Bounds on the magnetization curve of the spin-1/2 Heisenberg antiferromagnet on the J₁–J₂ square lattice, J = (1, 1)

Spins 1/2 sit on the infinite J₁–J₂ square lattice. Its 2D cell has one site (A), and A(1,0) is A shifted by (1,0) cells. Each cell's four bonds form two symmetry classes:
class 1, J₁ = 1: A–A(1,0), A–A(0,1) (first neighbours, making a connected net)
class 2, J₂ = 1: A–A(1,1), A–A(1,−1) (second neighbours, making separate nets)
H = Σ J Sᵢ·Sⱼ − h Σ Sᶻᵢ counts each bond once, with ħ = 1. Bound the ground-state energy per site e at every h ≥ 0, and the field h* at which all spins become polarized.

Decimal bounds and ranges are rounded outwards (lower ends down, upper ends up). Gaps come from the rounded bounds.

Let c₁, c₂ be the mean of ⟨S·S⟩ over each class, and m that of ⟨Sᶻ⟩. Then e = 2c₁ + 2c₂ − hm. A piece with total spin T has Tᶻ ≤ T, so any rising line under its levels, plotted against T, is an operator inequality in Tᶻ. Averaged over the piece's symmetry copies, it holds for these means in any state. S₁, S₂, … are a piece's spins as listed, and a sum of spins shares its letter with its quantum number.

The bond A–A(1,0) has levels −3/4, 1/4 at T = 0, 1, so c₁ ≥ max[−3/4, 2m − 3/4].
The bond A–A(1,1) likewise gives c₂ ≥ max[−3/4, 2m − 3/4].
(a) On the square pyramid {A, A(1,0), A(−1,0), A(0,1), A(0,−1)}, K = S₂+S₃, L = S₄+S₅ and T = S₁+K+L give S₁·K + S₁·L + K·L = (1/2)T(T+1) − (1/2)L(L+1) − (1/2)K(K+1) − 3/8. Its lowest level for each T is −2, −1/2, 2 at T = 1/2, 3/2, 5/2, and Tᶻ averages to 5m. So
  4c₁ + 4c₂ ≥ max[−2, (15/2)m − 11/4, (25/2)m − 17/4].

Minimizing e under these, with c₁ ≤ 1/4, c₂ ≤ 1/4 and |m| ≤ 1/2, gives a broken line:
h | optimal c₁, c₂ | optimal m | e ≥
0 to 15/4 | 1/20, −11/20 | 1/10 | −1 − (1/10)h
15/4 to 25/4 | 1/40, −3/20 | 3/10 | −1/4 − (3/10)h
above 25/4 | 1/4, 1/4 | 1/2 | 1 − (1/2)h
As e is concave in h, and its slope is at least −1/2, only the corners need proof, each by a positive combination of the inequalities:
  h = 0: e = 2(c₁ + c₂) ≥ −1
  h = 15/4: e = (1/4)(8c₁ + 8c₂ − 15m) ≥ −11/8
  h = 25/4: e = (1/4)(8c₁ + 8c₂ − 25m) ≥ −17/8

Trial states give upper bounds. In the cone state the spins have an azimuth advancing by 0° and 180° per cell along the axes, and one polar angle θ. So e ≤ −(1/2) sin²θ + cos²θ − (1/2)h cos θ, which is least at cos θ = (1/6)h, up to 1.
State 1 has all spins up: c₁ = 1/4, c₂ = 1/4 and m = 1/2, so e ≤ 1 − (1/2)h.

The pieces are added one at a time below. Gaps are relative to 0.500, the size of the trial energy at h = 0. The last column is what the inequalities allow once e is at most the trial energy, before that is rounded.
h | e ≥ from bonds | with (a) | e ≤ | gap | m over its saturated value
0 | −3.000 | −1.000 | −0.500 (cone) | 100% | ≤ 0.47
1 | −3.000 | −1.100 | −0.541 (cone) | 112% | ≤ 0.61
2 | −3.000 | −1.200 | −0.666 (cone) | 107% | ≤ 0.69
3 | −3.000 | −1.300 | −0.875 (cone) | 85% | ≤ 0.77
4 | −3.000 | −1.450 | −1.166 (cone) | 57% | 0.08 to 0.86
5 | −3.000 | −1.750 | −1.541 (cone) | 42% | 0.26 to 0.94
6 | −3.000 | −2.050 | −2.000 (state 1) | 10% | 0.55 to 1.00

Above h = 25/4 the lower bound equals the polarized state's energy, so h* ≤ 25/4. The cone is lower than that state up to h = 6. So 6.000 ≤ h* ≤ 6.250.